The monomer–dimer gas on a three-dimensional net with coordination 5, 7 and 8

The infinite net has sites A, B and C in each cell (r₁,r₂,r₃). The bonds are A–A(1,0,0), A–B, A–B(0,1,0), A–B(−1,1,0), A–C(0,0,−1), A–C(−1,0,−1), B–B(1,0,0), B–C, B–C(−1,0,0), B–C(0,−1,0) and their translates, where a bare letter means cell 0. Dimers cover bonds, no two sharing a site, with activity z = 1. Bound the pressure p = lim (ln Z)/N per site.

Bounds are rounded outwards (lower ones down, upper ones up), and the gaps between them come from the printed numbers.

By Heilmann–Lieb the matching polynomial's roots are real, with squares x ≤ 4(8 − 1) = 28. So p is the mean of g(x) = ½ ln(1 + x), whose derivatives alternate in sign. By Godsil, ⟨xᵏ⟩ counts closed walks of length 2k on the tree of self-avoiding paths.

From A, the paths of 1, 2, … steps number 7, 41, 228, 1258, 6902, and the closed walks of 2, 4, … steps 7, 7² + 2×6 + 3×7 + 2×4 = 90, 7³ + 2×7×41 + 2×6² + 3×7² + 2×4² + 228 = 1396, then 23750 and 426808.
From B, the paths of 1, 2, … steps number 8, 44, 244, 1356, 7402, and the closed walks of 2, 4, … steps 8, 8² + 3×6 + 2×7 + 3×4 = 108, 8³ + 2×8×44 + 3×6² + 2×7² + 3×4² + 244 = 1714, then 29510 and 533882.
From C, the paths of 1, 2, … steps number 5, 33, 190, 1036, 5694, and the closed walks of 2, 4, … steps 5, 5² + 2×6 + 3×7 = 58, 5³ + 2×5×33 + 2×6² + 3×7² + 190 = 864, then 14428 and 256840.
With four rings of 3 bonds per cell, the mean first departs from that on the tree of all non-reversing paths at k = 3: 3998/3 − 6×4/3 = 3974/3.

For k = 0, 1, …, the moments mₖ = ⟨xᵏ⟩ begin 1, 20/3, 256/3, 3974/3, 67688/3, 1217530/3, 22701562/3, 434221724/3. The means of (28 − x)xᵏ begin 64/3, 304/3, 3194/3, 14528, 677734/3, 3796426.

A Gauss, Radau or Lobatto rule replaces the spectrum by a few weighted nodes with the same moments up to order K, fixing none, one or both ends of x's range as nodes. The others are the roots of a polynomial that is orthogonal under the weight which vanishes at those ends. The rule integrates a Hermite interpolant of g, whose remainder has one sign, so rules with a node at 0 give lower bounds and the others upper bounds.
K = 1: Lobatto gives (16/21) g(0) + (5/21) g(28), so p ≥ 0.400.
   Gauss gives g(20/3), so p ≤ 1.019.
K = 2: Radau gives (23/48) g(0) + (25/48) g(64/5), so p ≥ 0.683.
   Radau gives (256/279) g(19/4) + (23/279) g(28) ≈ 0.803 + 0.139, so p ≤ 0.942.
K = 3: Lobatto gives 0.4174 g(0) + 0.551336 g(1597/152) + (83/2659) g(28) ≈ 0 + 0.67343 + 0.05255, so p ≥ 0.725.
   Gauss, from the roots of 184x² − 3401x + 6972, gives 0.6868 g(2.348) + 0.3132 g(16.14) ≈ 0.415 + 0.445, so p ≤ 0.860.
K = 4: Radau, from the roots of 3486x² − 84104x + 383863, gives 0.3143 g(0) + 0.47775 g(6.1131) + 0.20797 g(18.013) ≈ 0 + 0.4687 + 0.3062, so p ≥ 0.774.
   Radau, from the roots of 1120x² − 18184x + 30479, gives 0.6299 g(1.898) + 0.35799 g(14.338) + 0.01208 g(28) ≈ 0.3351 + 0.4887 + 0.0203, so p ≤ 0.845.
K = 5: Lobatto, from the roots of 152395x² − 3341192x + 13255867, gives 0.2868 g(0) + 0.4611 g(5.201) + 0.2474 g(16.72) + 0.004676 g(28) ≈ 0 + 0.4207 + 0.3556 + 0.0079, so p ≥ 0.784.
   Gauss, from the roots of 72385x³ − 2152536x² + 15478049x − 15389918, gives 0.50793 g(1.1804) + 0.344412 g(9.40474) + 0.14766 g(19.152) ≈ 0.1980 + 0.4034 + 0.2217, so p ≤ 0.824.

Gaps are relative to the last row's midpoint, p ≈ 0.807, and K = 9 is skipped.
K | p ≥ | p ≤ | gap/p
6 | 0.796 | 0.819 | 2.9%
7 | 0.799 | 0.813 | 1.7%
8 | 0.8032 | 0.8107 | 0.93%
10 | 0.8054 | 0.8081 | 0.33%
These rules and 10 exact moments took 4 s. The Mayer series begins 10/3 − 64/3 + 1987/9 − 8461/3 ≈ −2618, with growing terms. Over a range of z, K = 8 gives:
z | p ≥ | p ≤
1/4 | 0.40222 | 0.40241
1/2 | 0.5854 | 0.5871
1 | 0.8032 | 0.8107
2 | 1.046 | 1.071
4 | 1.307 | 1.360
10 | 1.666 | 1.777

The covered share of the sites is ρ = ⟨zx/(1 + zx)⟩. Its derivatives in x alternate too, and the rules without the top node are Padé approximants. These are the first few.
ρ ≤ 20z/(3 + 20z) ≤ 0.8696
ρ ≥ 100z/(15 + 192z) ≥ 0.4830
ρ ≤ (3680z + 20916z²)/(552 + 10203z + 20916z²) ≤ 0.7767
ρ ≥ (69720z + 789664z²)/(10458 + 252312z + 1151589z²) ≥ 0.6076
ρ ≤ (1447700z + 24520160z² + 46169754z³)/(217155 + 6457608z + 46434147z² + 46169754z³) ≤ 0.7267
K = 10 gives 0.677 ≤ ρ ≤ 0.691. The Bethe approximation, which ignores rings, gives p ≈ 0.8080, and that is not excluded by the bounds.